A biaxial molecular magnet of spin 9/2 in a tilted field: bounds from sums of squares

A giant spin has the anisotropy D S_z² + E′(S_x² − S_y²), with D = −1 and E′ = −0.1, so that z is its easy axis and y its hard one. The Zeeman field is (8, 0, 1). On the 10 states of S = 9/2, with [S_x, S_y] = iS_z,
H = −0.1 S_x² + 0.1 S_y² − S_z² − 8 S_x − S_z.
Bound the lowest eigenvalue E.

Bounds are rounded outwards (lower ones down, upper ones up). Gaps and percentages come from the printed numbers, unless stated otherwise.

A coherent state along the unit vector n has ⟨S_x²⟩ = 18 n_x² + 2.25, so ⟨H⟩ = −1.8 n_x² + 1.8 n_y² − 18 n_z² − 36 n_x − 4.5 n_z − 2.25. At n = (√0.75, 0, 0.5), E ≤ −41.526. At the unrounded minimum the curvatures of ⟨H⟩/S are 3.7883 and 10.815, so harmonic fluctuations would lower its −41.5271 by (√10.815 − √3.7883)²/4, to −41.9775 (uncertified). With m the projection on the unrounded best n, the states m = 7/2 and 5/2 lie 7.30 and 14.6 above m = 9/2, and |⟨9/2|H|5/2⟩| ≈ 2.63. Mixing m ≥ 5/2 gives E ≤ −41.9962 and m ≥ 1/2 gives E ≤ −42.0767.

Berezin–Lieb. H is an integral over coherent-state projectors, which resolve the identity, of a function found by S_x → 5.5 n_x and S_x² → 5.5·6 n_x² − 2.75. So E is at least that function's minimum on the sphere. The function is −3.3 n_x² + 3.3 n_y² − 33 n_z² − 44 n_x − 5.5 n_z + 2.75. Adding 36.63 (n² − 1) and completing squares, E ≥ 2.75 − 36.63 − 22²/33.33 − 2.75²/3.63 ≥ −50.485.

Real squares. Adding 1.16 times the Casimir S_x² + S_y² + S_z² = 24.75 gives H + 28.71 = 1.06 S_x² + 1.26 S_y² + 0.16 S_z² − 8 S_x − S_z. Completing each square, E ≥ −28.71 − 4²/1.06 − 0.5²/0.16 ≥ −45.367. Equality would need the sharp values S_x ≈ 3.77, S_y = 0 and S_z = 3.125, against ΔS_y ΔS_z ≥ |⟨S_x⟩|/2 ≈ 1.885.

Complex squares are positive too, and bring in the commutators:
A = 0.97 S_x + 0.82 iS_y − 3.91, A†A = 0.9409 S_x² + 0.6724 S_y² − 7.5854 S_x − 0.7954 S_z + 15.2881,
B = 0.07 S_z − 0.18 iS_y − 0.09, B†B = 0.0324 S_y² + 0.0049 S_z² − 0.0126 S_x − 0.0126 S_z + 0.0081.
With 1.07 times the Casimir,
H + 26.4825 = 0.97 S_x² + 1.17 S_y² + 0.07 S_z² − 8 S_x − S_z = A†A/0.97 + B†B/0.07 + r S_y² − 3.91²/0.97 − 0.09²/0.07,
where r = 1.17 − 0.82²/0.97 − 0.18²/0.07 ≈ 0.014 > 0. So E ≥ −26.4825 − 3.91²/0.97 − 0.09²/0.07 ≥ −42.360.

Diagonalization gives E ≤ −42.096217, which is about 0.569 below the best coherent state's −41.5271. Gaps are shares of that 0.569. The ground state's unrounded moments give ⟨A†A/0.97⟩ ≈ 0.13, ⟨B†B/0.07⟩ ≈ 0.11 and ⟨r S_y²⟩ ≈ 0.017. The harmonic estimate is too high by 21%. The best sums of squares of polynomials of degree d in the spin give these bounds, beside the (uncertified) moments of their dual solutions. Each row has its own certificate, which isn't printed, so d = 1 can beat the rounded squares above.
d | operators | E ≥ | gap | ⟨S_x²⟩ | ⟨S_y²⟩ | ⟨S_z²⟩ | ⟨S_x⟩ | ⟨S_z⟩ | time
1 | 4 | −42.347890 | 44% | 16.93 | 0.77 | 7.05 | 4.05 | 1.31 | 20 ms
2 | 9 | −42.096240 | 0.0040% | 16.70 | 1.23 | 6.83 | 3.98 | 1.85 | 50 ms
exact | – | −42.096218 | – | 16.70 | 1.23 | 6.82 | 3.98 | 1.85 | –

For other spins, with the linear terms multiplied by S/4.5, the energy, that scale and each method's gap are below. The row S = 9/2 uses the figures above, and the others unrounded ones.
S | E ≤ | scale | Berezin–Lieb | real squares | d = 1 | d = 2
2 | −8.847 | 0.242 | 1772% | 571% | 152% | ≤0.01%
9/2 | −42.096 | 0.569 | 1474% | 575% | 44% | 0.0040%
9 | −164.170 | 1.02 | 1557% | 667% | 11% | ≤0.01%
18 | −648.808 | 1.87 | 1665% | 749% | 3.8% | ≤0.01%